Weighted Anderson clusters for the spin-3/2 Heisenberg J₁–J₂ chain with three-site exchange

Each site n ∈ ℤ has a spin Sₙ of length 3/2 (ħ = 1), and

H = Σₙ [Sₙ·Sₙ₊₁ − 0.25 Sₙ·Sₙ₊₂ + 0.5 {Sₙ·Sₙ₊₁, Sₙ₊₁·Sₙ₊₂}],

where braces are an anticommutator. Bound the ground-state energy per site, e, by sharing each coupling among its copies in a finite cluster, equally and then optimally.

Gaps come from the printed, rounded bounds.

If the translates of K add up to H, then e is at least K's lowest level. All bounds are verified and rounded outwards. On S₁S₂S₃, equal shares give

K = (1/2) (S₁·S₂ + S₂·S₃ + {S₁·S₂, S₂·S₃}) − (1/4) S₁·S₃.

For total spin 3/2, with S₁ + S₂ of length 0, 1, 2 or 3, the matrix is [[−15/8, −25√3/8, 0, 0], [−25√3/8, −1/8, −2√15/5, 0], [0, −2√15/5, 3/8, 9√35/40], [0, 0, 9√35/40, −51/8]]. The sectors of K begin at 0.25 for total spin ½ (2 multiplets), −(4 + √541)/4 ≈ −6.815 for 3/2 (4), −4.75 for 5/2 (3), −2.25 for 7/2 (2) and 6.75 for 9/2 (1). So e ≥ −6.815.

On S₁…S₅, equal shares give

K = (1/4) (S₁·S₂ + S₂·S₃ + S₃·S₄ + S₄·S₅) − (1/12) (S₁·S₃ + S₂·S₄ + S₃·S₅) + (1/6) ({S₁·S₂, S₂·S₃} + {S₂·S₃, S₃·S₄} + {S₃·S₄, S₄·S₅}).

The lowest sectors of K begin at −5.398 for total spin ½ (20 multiplets), −6.30001 for 3/2 (34), −5.538 for 5/2 (36) and −4.473 for 7/2 (30). So e ≥ −6.301.

The lowest multiplet has ⟨S₁·S₂⟩ = −0.582, ⟨S₂·S₃⟩ = −0.537, ⟨S₃·S₄⟩ = −0.537 and ⟨S₄·S₅⟩ = −0.582; ⟨S₁·S₃⟩ = −2.34, ⟨S₂·S₄⟩ = −2.45 and ⟨S₃·S₅⟩ = −2.34; ⟨{S₁·S₂, S₂·S₃}⟩ = −12.49, ⟨{S₂·S₃, S₃·S₄}⟩ = −13.03 and ⟨{S₃·S₄, S₄·S₅}⟩ = −12.49. To first order, moving part of a positive coupling to a copy with a higher mean, or of a negative coupling to a copy with a lower mean, raises the level, though the joint optimum need not follow this for every copy. Optimizing and rounding gives

K = 0.1 S₁·S₂ + 0.4 S₂·S₃ + 0.4 S₃·S₄ + 0.1 S₄·S₅ − 0.15 S₁·S₃ + 0.05 S₂·S₄ − 0.15 S₃·S₅ + 0.2 {S₁·S₂, S₂·S₃} + 0.1 {S₂·S₃, S₃·S₄} + 0.2 {S₃·S₄, S₄·S₅}.

The lowest sectors of K begin at −5.457 for total spin ½, −6.280 for 3/2, −5.489 for 5/2 and −4.477 for 7/2. So e ≥ −6.280. This cluster's −6.279 in the table below uses the shares before rounding.

Matrix-product states of bond dimension χ give e ≤ −5.614 (χ = 2), −5.894 (χ = 4), −5.935 (χ = 8), −5.953 (χ = 16), −5.957 (χ = 32) and −5.958 (χ = 48). The table has each cluster's lower bound with equal shares, that level's total spin, and the bound with optimized shares. A gap is the distance to −5.958 as a fraction of |e| ≈ 5.958.

cluster | states | equal shares | total spin | gap | optimized | gap | time
S₁S₂S₃ | 64 | −6.815 | 3/2 | 14% | −6.815 | 14% | 0.01 s
S₁…S₄ | 256 | −7.548 | 0 | 27% | −6.815 | 14% | 0.02 s
S₁…S₅ | 1024 | −6.301 | 3/2 | 5.8% | −6.279 | 5.4% | 0.1 s
S₁…S₆ | 4096 | −6.829 | 0 | 15% | −6.194 | 4.0% | 0.7 s
S₁…S₇ | 16384 | −6.146 | 3/2 | 3.2% | −6.111 | 2.6% | 3 s

So −6.111 ≤ e ≤ −5.958. The lower bound comes from the row S₁…S₇, by a separate certificate that is not printed. On S₁…S₆ optimizing gains 0.635. With the rest kept equal, reweighting Sₙ·Sₙ₊₁ alone recovers 98% of the unrounded gain; Sₙ·Sₙ₊₂ alone, 3%; {Sₙ·Sₙ₊₁, Sₙ₊₁·Sₙ₊₂} alone, 7% (separate gains need not add up).

On S₁…S₇, the rounded shares below, listed from left to right, prove e ≥ −6.112. This cluster's −6.111 in the table above uses the shares before rounding. At the optimum, some state of the lowest level gives all copies of a term one mean. The means are uncertified.

term | copies' means at equal shares | new shares | common mean at the optimum | trial state
Sₙ·Sₙ₊₁ | −0.61, −0.54, −0.52, −0.52, −0.54, −0.61 | −0.02, 0.25, 0.27, 0.27, 0.25, −0.02 | −0.547 | −0.547
Sₙ·Sₙ₊₂ | −2.36, −2.28, −2.19, −2.28, −2.36 | −0.06, −0.02, −0.09, −0.01, −0.07 | −2.277 | −2.184
{Sₙ·Sₙ₊₁, Sₙ₊₁·Sₙ₊₂} | −12.63, −12.26, −11.84, −12.26, −12.63 | 0.08, 0.1, 0.14, 0.1, 0.08 | −12.266 | −11.916

Periodic rings have the uncertified energies per site −5.0212 for 6 sites (above [−6.111, −5.958]), −4.6317 for 7 (above) and −6.1027 for 8 (inside).

With coupling J on {Sₙ·Sₙ₊₁, Sₙ₊₁·Sₙ₊₂}, the cluster S₁…S₅ has these rounded best shares. The upper bounds use χ ≤ 16.

J | equal-share bound | shares of Sₙ·Sₙ₊₁ | Sₙ·Sₙ₊₂ | {Sₙ·Sₙ₊₁, Sₙ₊₁·Sₙ₊₂} | e ≥ | e ≤
0.25 | −3.189 | 0.11, 0.39, 0.39, 0.11 | −0.09, −0.07, −0.09 | 0.09, 0.07, 0.09 | −3.166 | −3.039
0.75 | −9.484 | 0.05, 0.45, 0.45, 0.05 | −0.25, 0.25, −0.25 | 0.35, 0.05, 0.35 | −9.457 | −8.947
1 | −12.681 | 0.05, 0.45, 0.45, 0.05 | −0.35, 0.45, −0.35 | 0.45, 0.1, 0.45 | −12.645 | −11.957
1.5 | −19.090 | 0, 0.5, 0.5, 0 | −0.5, 0.75, −0.5 | 0.7, 0.1, 0.7 | −19.037 | −17.994